The minimal polynomial of the Ising model in a tilted field on a single bond

Each site has a spin ½ with Pauli matrices X, Y, Z, and a string is a product of these. Without writing a matrix, find the lowest eigenvalue E₀ of
  (a) H = Z₁Z₂ − X₁ − X₂ − Z₁ − Z₂
  (b) H = −Z₁Z₂ − X₁ − X₂ − Z₁ − Z₂
  (c) H = 2Z₁Z₂ − 3X₁ − 3X₂ − 2Z₁ − 2Z₂

Bounds are rounded outwards (lower ones down, upper ones up). Percentages come from the rounded numbers as printed, and are rounded up.

(a) In H², only commuting pairs leave cross terms:
  2(Z₁Z₂)(−Z₁) = −2Z₂
  2(Z₁Z₂)(−Z₂) = −2Z₁
  2(−X₁)(−X₂) = 2X₁X₂
  2(−X₁)(−Z₂) = 2X₁Z₂
  2(−X₂)(−Z₁) = 2Z₁X₂
  2(−Z₁)(−Z₂) = 2Z₁Z₂
Multiplying on,
  H² = 5 − 2Z₂ − 2Z₁ + 2X₁X₂ + 2X₁Z₂ + 2Z₁X₂ + 2Z₁Z₂
  H³ = 6 + 9Z₁Z₂ − 9X₁ − 9X₂ − 11Z₁ − 11Z₂ + 2X₁Z₂ + 2Z₁X₂ − 2Y₁Y₂
  H⁴ = 49 − 28Z₂ − 28Z₁ + 20X₁X₂ + 20X₁Z₂ + 20Z₁X₂ + 28Z₁Z₂ − 8X₁ − 8X₂

Try H⁴ = a + bH + cH² + dH³. Four of the coefficients require
  X₁X₂: 2c = 20
  Y₁Y₂: −2d = 0
  X₁: −b − 9d = −8
  constant: a + 5c + 6d = 49
The only solution is a = −1, b = 8, c = 10, d = 0, and it fits every string. No lower degree works, so the eigenvalues are exactly the roots of x⁴ − 10x² − 8x + 1 = (x + 1)(x³ − x² − 9x + 1). At x = −2.61 − u, x³ − x² − 9x + 1 is −(u³ + 8.83u² + 16.6563u + 0.101…), which has no zero for u ≥ 0, and at x = −2.6 it has the other sign, 0.064. The factor x + 1 vanishes at −1. So the lowest root lies between −2.61 and −2.6.

For comparison, take the state (unnormalized, with Z = 1 on ↑):
  4|↑↑⟩ + 3|↑↓⟩ + 3|↓↑⟩ + |↓↓⟩ on sites 1 and 2, with ⟨X₁⟩ = ⟨X₂⟩ = 6/7, ⟨Z₁⟩ = ⟨Z₂⟩ = 3/7, ⟨Z₁Z₂⟩ = −1/35
This gives ⟨H⟩ = −1/35 − 6/7 − 6/7 − 3/7 − 3/7 = −13/5 = −2.6. So −2.61 ≤ E₀ ≤ −2.6, and that state misses at most 0.39% of E₀.

(b) The cross terms are
  2(−Z₁Z₂)(−Z₁) = 2Z₂
  2(−Z₁Z₂)(−Z₂) = 2Z₁
  2(−X₁)(−X₂) = 2X₁X₂
  2(−X₁)(−Z₂) = 2X₁Z₂
  2(−X₂)(−Z₁) = 2Z₁X₂
  2(−Z₁)(−Z₂) = 2Z₁Z₂
Multiplying on,
  H² = 5 + 2Z₂ + 2Z₁ + 2X₁X₂ + 2X₁Z₂ + 2Z₁X₂ + 2Z₁Z₂
  H³ = −6 − 9Z₁Z₂ − 9X₁ − 9X₂ − 11Z₁ − 11Z₂ − 2X₁Z₂ − 2Z₁X₂ + 2Y₁Y₂
  H⁴ = 49 + 28Z₂ + 28Z₁ + 20X₁X₂ + 20X₁Z₂ + 20Z₁X₂ + 28Z₁Z₂ + 8X₁ + 8X₂

Try H⁴ = a + bH + cH² + dH³. Four of the coefficients require
  X₁X₂: 2c = 20
  Y₁Y₂: 2d = 0
  X₁: −b − 9d = 8
  constant: a + 5c − 6d = 49
The only solution is a = −1, b = −8, c = 10, d = 0, which fits every string and gives x⁴ − 10x² + 8x + 1 = (x − 1)(x³ + x² − 9x − 1). At x = −3.5 − u, x³ + x² − 9x − 1 is −(u³ + 9.5u² + 20.75u + 0.125), and at x = −3.49 it is about 0.082. The factor x − 1 vanishes at 1. So the lowest root lies between −3.5 and −3.49.

For comparison, take these blocks side by side:
  4|↑⟩ + |↓⟩ on site 1, with ⟨X₁⟩ = 8/17, ⟨Z₁⟩ = 15/17
  4|↑⟩ + |↓⟩ on site 2, with ⟨X₂⟩ = 8/17, ⟨Z₂⟩ = 15/17
A term's mean is the product of its parts' means in the blocks. This gives ⟨H⟩ = −(15/17)·(15/17) − 8/17 − 8/17 − 15/17 − 15/17 = −1007/289 ≤ −3.4844. So −3.5 ≤ E₀ ≤ −3.49, and that state misses at most 0.45% of E₀.

(c) The cross terms are
  2(2Z₁Z₂)(−2Z₁) = −8Z₂
  2(2Z₁Z₂)(−2Z₂) = −8Z₁
  2(−3X₁)(−3X₂) = 18X₁X₂
  2(−3X₁)(−2Z₂) = 12X₁Z₂
  2(−3X₂)(−2Z₁) = 12Z₁X₂
  2(−2Z₁)(−2Z₂) = 8Z₁Z₂
Multiplying on,
  H² = 30 − 8Z₂ − 8Z₁ + 18X₁X₂ + 12X₁Z₂ + 12Z₁X₂ + 8Z₁Z₂
  H³ = 48 + 92Z₁Z₂ − 168X₁ − 168X₂ − 128Z₁ − 128Z₂ + 24X₁Z₂ + 24Z₁X₂ − 36Y₁Y₂
  H⁴ = 1704 − 608Z₂ − 608Z₁ + 1080X₁X₂ + 720X₁Z₂ + 720Z₁X₂ + 608Z₁Z₂ − 192X₁ − 192X₂

Try H⁴ = a + bH + cH² + dH³. Four of the coefficients require
  X₁X₂: 18c = 1080
  Y₁Y₂: −36d = 0
  X₁: −3b − 168d = −192
  constant: a + 30c + 48d = 1704
The only solution is a = −96, b = 64, c = 60, d = 0, which fits every string and gives x⁴ − 60x² − 64x + 96 = (x + 2)(x³ − 2x² − 56x + 48). At x = −7 − u, x³ − 2x² − 56x + 48 is −(u³ + 23u² + 119u + 1), and at x = −6.99 it is about 0.19. The factor x + 2 vanishes at −2. So the lowest root lies between −7 and −6.99.

For comparison, take the state:
  5|↑↑⟩ + 4|↑↓⟩ + 4|↓↑⟩ + 2|↓↓⟩ on sites 1 and 2, with ⟨X₁⟩ = ⟨X₂⟩ = 56/61, ⟨Z₁⟩ = ⟨Z₂⟩ = 21/61, ⟨Z₁Z₂⟩ = −3/61
This gives ⟨H⟩ = 2·(−3/61) − 3·(56/61) − 3·(56/61) − 2·(21/61) − 2·(21/61) = −426/61 ≤ −6.9836. So −7 ≤ E₀ ≤ −6.99, and that state misses at most 0.24% of E₀.